The saturation field of the two-orbital Hubbard model on the square lattice

Spin-½ electrons move on an infinite two-dimensional lattice. Each site i also has a second orbital, labelled i′. The bond vectors, in the lattice basis, are (1,0), (0,1). Each site has four bonds.

  H = Σ_bonds [−t T_ij − t′ T_i′j′] + Σ_sites [U d_i + U₂ d_i′ + U′ n_i n_i′],

with T_ij = Σ_σ (c†_iσ c_jσ + h.c.), n_i = n_i↑ + n_i↓ and d_i = n_i↑ n_i↓. Here t = 1, t′ = 1, U = 4, U₂ = 4 and U′ = 4. There are n = 2 electrons per site. A field adds −ω times the total Sᶻ. What is the least ω = ω_c at which the state with all spins up is a ground state?

Bounds are rounded outwards (lower ones down, upper ones up), and Lanczos's values of Δ up. Percentages come from the printed bounds.

A lower bound on ω_c. The polarized state cannot hop, and is an eigenstate of H with energy 4 per site. If one flipped spin changes H by Δ, a dilute gas of them wins for ω < −Δ. Apply S⁻_i + S⁻_i′, summed over the cells R with phase exp(ik·R) at k = (π, π). Lanczos's recursion from this state has the diagonal elements 0, 4, 4, 4, 4 and squared couplings 16, 20, 15.2, 1636/95. Two vectors give Δ = 2 − √(4 + 16) ≤ −2.4721, and further ones −3.4031, −3.7401 and −3.9054.
A larger basis has every configuration, up to translation, that H reaches in a few steps from a flip within one site. With 100 of them, the lowest Δ is about 0.000 at k = (0, 0), −0.898 at (0, π/2), −1.652 at (0, π), −1.036 at (π/3, π/3), −2.944 at (2π/3, 2π/3), −2.889 at (π, π/2) and −3.760 at (π, π). At k = (π, π) the proved bounds are:
steps | configurations | ω_c is at least
1 | 20 | 2.4721
2 | 52 | 3.4031
3 | 100 | 3.7601
4 | 164 | 3.9201
6 | 340 | 4.0448
9 | 724 | 4.0959
10 | 884 | 4.1022
The flip can also fall apart. A hole at k = (π, π) changes H by at most −8.0000, and a distant down electron at k = (0, 0) by at most 4.0000, so ω_c ≥ 4, which is no better.

An upper bound. Spread the terms of one cell of H − ωSᶻ − μ Σ (n_i + n_i′) over equivalent places in a cluster operator h. The whole is then a positive sum of symmetric copies of h, so if all spins up is lowest in each, it is an exact ground state. The table has the least ω for which this was proved, with each type of term's total shared equally and with the shares optimized. Sites are named by position, so 10 is the site at (1,0).
row | sites | bonds | equal weights | optimized | excess over 4.1022 | seconds
(a) | 00 01 | 1 | 6.495 | 6.495 | 58% | <0.1
(b) | 00 01 10 | 2 | 6.547 | 5.955 | 45% | 0.5
(c) | 00 01 10 11 | 4 | 5.671 | 5.671 | 38% | 8
(d) | 00 01 02 11 | 3 | 7.085 | 5.635 | 37% | 15

Row (a), with sites numbered from 1 as listed, has bonds 12. At ω = 6.5 and μ = 5.214, take
  h = −2 T_12 − 2 T_1′2′ + 4(d_1 + d_2)/2 + 4(d_1′ + d_2′)/2 + 4(n_1 n_1′ + n_2 n_2′)/2 − 5.214(n_1 + n_2)/2 − 5.214(n_1′ + n_2′)/2 − 6.5(Sᶻ_1 + Sᶻ_2)/2 − 6.5(Sᶻ_1′ + Sᶻ_2′)/2.
All spins up has −12.928. With Sᶻ lower by ½, 1, 3/2, … the lowest levels exceed that by about 0.23, 0.13, 0.19, 0.005, 3.44, 6.63, 9.98, 13.00. So ω_c ≤ 6.5. The table's 6.495 has a separate certificate, not shown, with less rounded coefficients.

Row (b) has bonds 12 13. At ω = 5.96 and μ = 6.667, take
  h = −2(T_12 + T_13)/2 − 2(T_1′2′ + T_1′3′)/2 + 2.735 d_1 + 1.265(d_2 + d_3)/2 + 2.735 d_1′ + 1.265(d_2′ + d_3′)/2 + 2.691 n_1 n_1′ + 1.309(n_2 n_2′ + n_3 n_3′)/2 − 4.281 n_1 − 2.386(n_2 + n_3)/2 − 4.281 n_1′ − 2.386(n_2′ + n_3′)/2 − 3.028 Sᶻ_1 − 2.932(Sᶻ_2 + Sᶻ_3)/2 − 3.029 Sᶻ_1′ − 2.931(Sᶻ_2′ + Sᶻ_3′)/2.
All spins up has −15.294. The levels exceed that by about 0.06, 0.10, 0.02, 0.003, 0.64, 1.40, 2.04, 2.79, 5.26, 7.42, 10.00, 11.92. So ω_c ≤ 5.96. The table's 5.955 has a separate certificate.

Row (c) has bonds 12 13 24 34. At ω = 5.68 and μ = 6.708, take
  h = −2(T_12 + T_13 + T_24 + T_34)/4 − 2(T_1′2′ + T_1′3′ + T_2′4′ + T_3′4′)/4 + 4(d_1 + d_2 + d_3 + d_4)/4 + 4(d_1′ + d_2′ + d_3′ + d_4′)/4 + 4(n_1 n_1′ + n_2 n_2′ + n_3 n_3′ + n_4 n_4′)/4 − 6.708(n_1 + n_2 + n_3 + n_4)/4 − 6.708(n_1′ + n_2′ + n_3′ + n_4′)/4 − 5.68(Sᶻ_1 + Sᶻ_2 + Sᶻ_3 + Sᶻ_4)/4 − 5.68(Sᶻ_1′ + Sᶻ_2′ + Sᶻ_3′ + Sᶻ_4′)/4.
All spins up has −15.096. The levels exceed that by about 0.03, 0.08, 0.007, 0.005, 0.74, 1.39, 2.11, 2.73, 3.53, 4.23, 5.00, 5.68, 7.11, 8.60, 9.97, 11.36. So ω_c ≤ 5.68. The table's 5.671 has a separate certificate.

Row (d) has bonds 12 23 24. At ω = 5.64 and μ = 6.406, take
  h = −2(T_12 + T_23 + T_24)/3 − 2(T_1′2′ + T_2′3′ + T_2′4′)/3 + 1.418(d_1 + d_3 + d_4)/3 + 2.582 d_2 + 1.418(d_1′ + d_3′ + d_4′)/3 + 2.582 d_2′ + 1.453(n_1 n_1′ + n_3 n_3′ + n_4 n_4′)/3 + 2.547 n_2 n_2′ − 2.466(n_1 + n_3 + n_4)/3 − 3.94 n_2 − 2.466(n_1′ + n_3′ + n_4′)/3 − 3.94 n_2′ − 2.747(Sᶻ_1 + Sᶻ_3 + Sᶻ_4)/3 − 2.893 Sᶻ_2 − 2.747(Sᶻ_1′ + Sᶻ_3′ + Sᶻ_4′)/3 − 2.893 Sᶻ_2′.
All spins up has −14.452. The levels exceed that by about 0.07, 0.07, 0.05, 0.003, 0.45, 0.86, 1.31, 1.71, 2.19, 2.57, 3.06, 3.43, 5.72, 7.40, 9.83, 11.28. So ω_c ≤ 5.64. The table's 5.635 has a separate certificate.

Row (d) is best, and equal weights reach only 5.671. Result: 4.1022 ≤ ω_c ≤ 5.635. So no larger complex can lie more than 1.5328 per flip below the best of the trial states. The upper bound comes from the separate certificate for row (d).